Beyond T2 with three-electron density matrices: singlet o-benzyne (C₆H₄), (6e, 6o)

The model geometry, chosen for the singlet, is planar C2v, with these bond lengths in Å: C1–C2 1.27; C1–C6, C2–C3 1.36; C3–C4, C5–C6 1.41; C4–C5 1.39; C3–H1, C6–H4 1.08; C4–H2, C5–H3 1.08. Angles: C5–C4–C3 123°, H2–C4–C3 118°, H1–C3–C4 123°. H is the Coulomb Hamiltonian of 6 electrons in the 6 natural orbitals of a ¹A₁ CASSCF/cc-pVDZ solution, with 17 inner orbitals (10 a₁, 7 b₂) kept full. This finite model is defined by its integrals in double precision, and its lower bounds say nothing about the continuum.

Orbitals (C2v labels; main atomic weights):
1 (b₁): π(C–C); C1/C2 2p 45%, C3/C6 2p 31%
2 (b₁): π(C1–C2, C4–C5); C4/C5 2p 61%, C1/C2 2p 39%
3 (a₂): π(C–C); C3/C6 2p 68%, C4/C5 2p 16%
4 (b₁): π*(C–C); C3/C6 2p 68%, C1/C2 2p 16%
5 (a₂): π*(C1–C2, C4–C5); C4/C5 2p 61%, C1/C2 2p 38%
6 (a₂): π*(C–C); C1/C2 2p 47%, C3/C6 2p 30%

The determinant Φ with occupations |222000⟩ lies at −229.4010 hartree. E is H's lowest singlet eigenvalue, in millihartree (mEh) from there, and −E will be called the correlation energy. How much of the gap that the two-electron conditions leave do the four three-electron conditions close, and which of them matter?

Energy bounds are rounded outwards (lower ones down, upper ones up). The gaps and percentages that follow come from the printed numbers, except the last sentence's shares, which are rounded to add up to 100%.

⟨H⟩ is linear in the one- and two-electron density matrices (the moments), so its minimum under conditions that every state obeys is a lower bound, here certified in interval arithmetic. The minimizing moments are called the optimum. With annihilators a, occupations n = a†a and their total N, ⟨B†B⟩ ≥ 0 for any linear combination B of monomials aa (D), a†a† (Q) or a†a (G). For aaa (T1) or a†aa (T2), the three-electron terms cancel in ⟨B†B + BB†⟩ ≥ 0. The moments are spin-invariant, and obey the sum rules ⟨X(N − 6)⟩ = ⟨XS_z⟩ = 0 for X = 1 or a†a.

Full CI (92 ¹A₁ functions) gives a state Ψ with the leading weights |222000⟩ 0.894, |211110⟩ 0.027, |220200⟩ 0.025, |202020⟩ 0.018, |121101⟩ 0.012, |112011⟩ 0.010. Ψ proves E ≤ −72.0694 and is numerically exact, so a lower bound's gap to that is its own slack. With two-electron moments alone:
conditions | E ≥ | gap | gap over −E | seconds
DQG | −83.55 | 11.4806 | 16% | 0.07
DQG+T1 | −74.72 | 2.6506 | 3.7% | 0.1
DQG+T1+T2 | −72.524 | 0.4546 | 0.63% | 0.6

T1 and T2 each ask only that a sum of two squares be positive. With three-electron moments as further unknowns, each square can be held positive alone: ⟨B†B⟩ ≥ 0 for B of type aaa (D3) and a†a†a† (Q3), which add up to T1, and a†aa (E3) and a†a†a (F3), which add up to T2. The sum rules, now also with X = a†a†aa, tie the 20 electron triples to the 15 pairs. The unknowns grow from 201 to 1,571, and the new conditions are matrices of these sizes, by spatial symmetry.
operators | a₂ | b₁
D3, Q3, spin 1/2 | 35 | 35
D3, Q3, spin 3/2 | 10 | 10
E3, F3, spin 1/2 | 108 | 108
E3, F3, spin 3/2 | 45 | 45

Each line below adds some of them to DQG+T1+T2. An eigenvalue is the least value of a condition's mean square over B with coefficients of norm 1, and the last column has those below −10⁻⁵ of the conditions left out, at the optimum found. That optimum is uncertified. Its three-electron moments do not enter ⟨H⟩ and need not be unique, so one violated inequality can sometimes be mended at no cost, even where the whole condition cannot.
added | E ≥ | gap over −E | share of the DQG+T1+T2 gap closed | seconds | eigenvalues
D3 and Q3 | −72.511 | 0.61% | 2.9% | 3.2 | E3 −0.0017, F3 −0.0018
E3 | −72.1404 | 0.099% | 84% | 4.1 | D3 −0.00002, Q3 −0.00017, F3 −0.00032
F3 | −72.1352 | 0.091% | 86% | 4.5 | D3 −0.00014, Q3 −0.00002, E3 −0.00022
E3 and F3 | −72.0956 | 0.036% | 94% | 5.3 | –
all four | −72.0945 | 0.035% | 94% | 5.5 | –

With D3 and Q3, the optimum violates F3, for example on orbitals 1 [π(C–C)], 2 [π(C1–C2, C4–C5)], 4 [π*(C–C)], 5 [π*(C1–C2, C4–C5)] and 6 [π*(C–C)]. Take B₁ = a†₂↑a†₆↑a₁↓, B₂ = a†₄↑a†₅↑a₄↓ and B₃ = a†₁↑a†₂↑a₆↓.
rounded mean of | Ψ | optimum
B₁†B₁ = n₁↓(1−n₂↑)(1−n₆↑) = n₁↓ − n₁↓n₂↑ − n₁↓n₆↑ + n₁↓n₂↑n₆↑ | 0.03473 | 0.03530
B₂†B₂ = (1−n₄↑)n₄↓(1−n₅↑) | 0.01173 | 0.01201
B₃†B₃ = (1−n₁↑)(1−n₂↑)n₆↓ | 0.00047 | 0.00031
B₁†B₂ = a†₁↓a₆↑a₂↑a†₄↑a†₅↑a₄↓ = −a†₁↓a†₄↑a†₅↑a₆↑a₄↓a₂↑ | 0.00457 | 0.00487
B₁†B₃ = (1−n₂↑)a†₁↑a†₁↓a₆↓a₆↑ | −0.00289 | −0.00321
B₂†B₃ = a†₄↓a₅↑a₄↑a†₁↑a†₂↑a₆↓ = a†₁↑a†₂↑a†₄↓a₆↓a₅↑a₄↑ | 0.00073 | 0.00102
For B = B₁ − B₂ + 7B₃, the last column gives ⟨B†B⟩ = 0.03530 + 0.01201 + 49×0.00031 − 2×0.00487 − 14×0.00321 − 14×0.00102 = −0.00646, against 0.00967 in Ψ. T2 lets this pass, because the optimum's ⟨BB†⟩ is about 45, which makes up for it. Imposing this 3×3 block alone gains next to nothing.

The optima can be compared with Ψ. In this selection, n with no arrow counts both spins, and S is an orbital's spin.
rounded mean of | Ψ | all four | DQG+T1+T2 | DQG
n₁ | 1.965 | 1.965 | 1.964 | 1.955
n₂ | 1.915 | 1.915 | 1.914 | 1.904
n₃ | 1.901 | 1.901 | 1.900 | 1.893
n₄ | 0.101 | 0.101 | 0.102 | 0.111
n₅ | 0.085 | 0.085 | 0.087 | 0.094
n₆ | 0.032 | 0.032 | 0.033 | 0.043
a†₄↑a†₄↓a₃↓a₃↑ | −0.157 | −0.157 | −0.157 | −0.159
a†₅↑a†₅↓a₂↓a₂↑ | −0.137 | −0.137 | −0.137 | −0.141
a†₆↑a†₆↓a₁↓a₁↑ | −0.042 | −0.042 | −0.041 | −0.022
S₂·S₄ | −0.020 | −0.020 | −0.021 | −0.024
S₃·S₅ | −0.020 | −0.020 | −0.020 | −0.024

So −72.0945 ≤ E ≤ −72.0694. The three-electron conditions divide the gap by about 0.4546/0.0251 = 18, for 9.2 times the run time. What is left is the sum of the certificate's squares in Ψ. In the one found, before rounding, F3 holds 49%, E3 holds 43%, Q3 holds 5% and D3 holds 3%.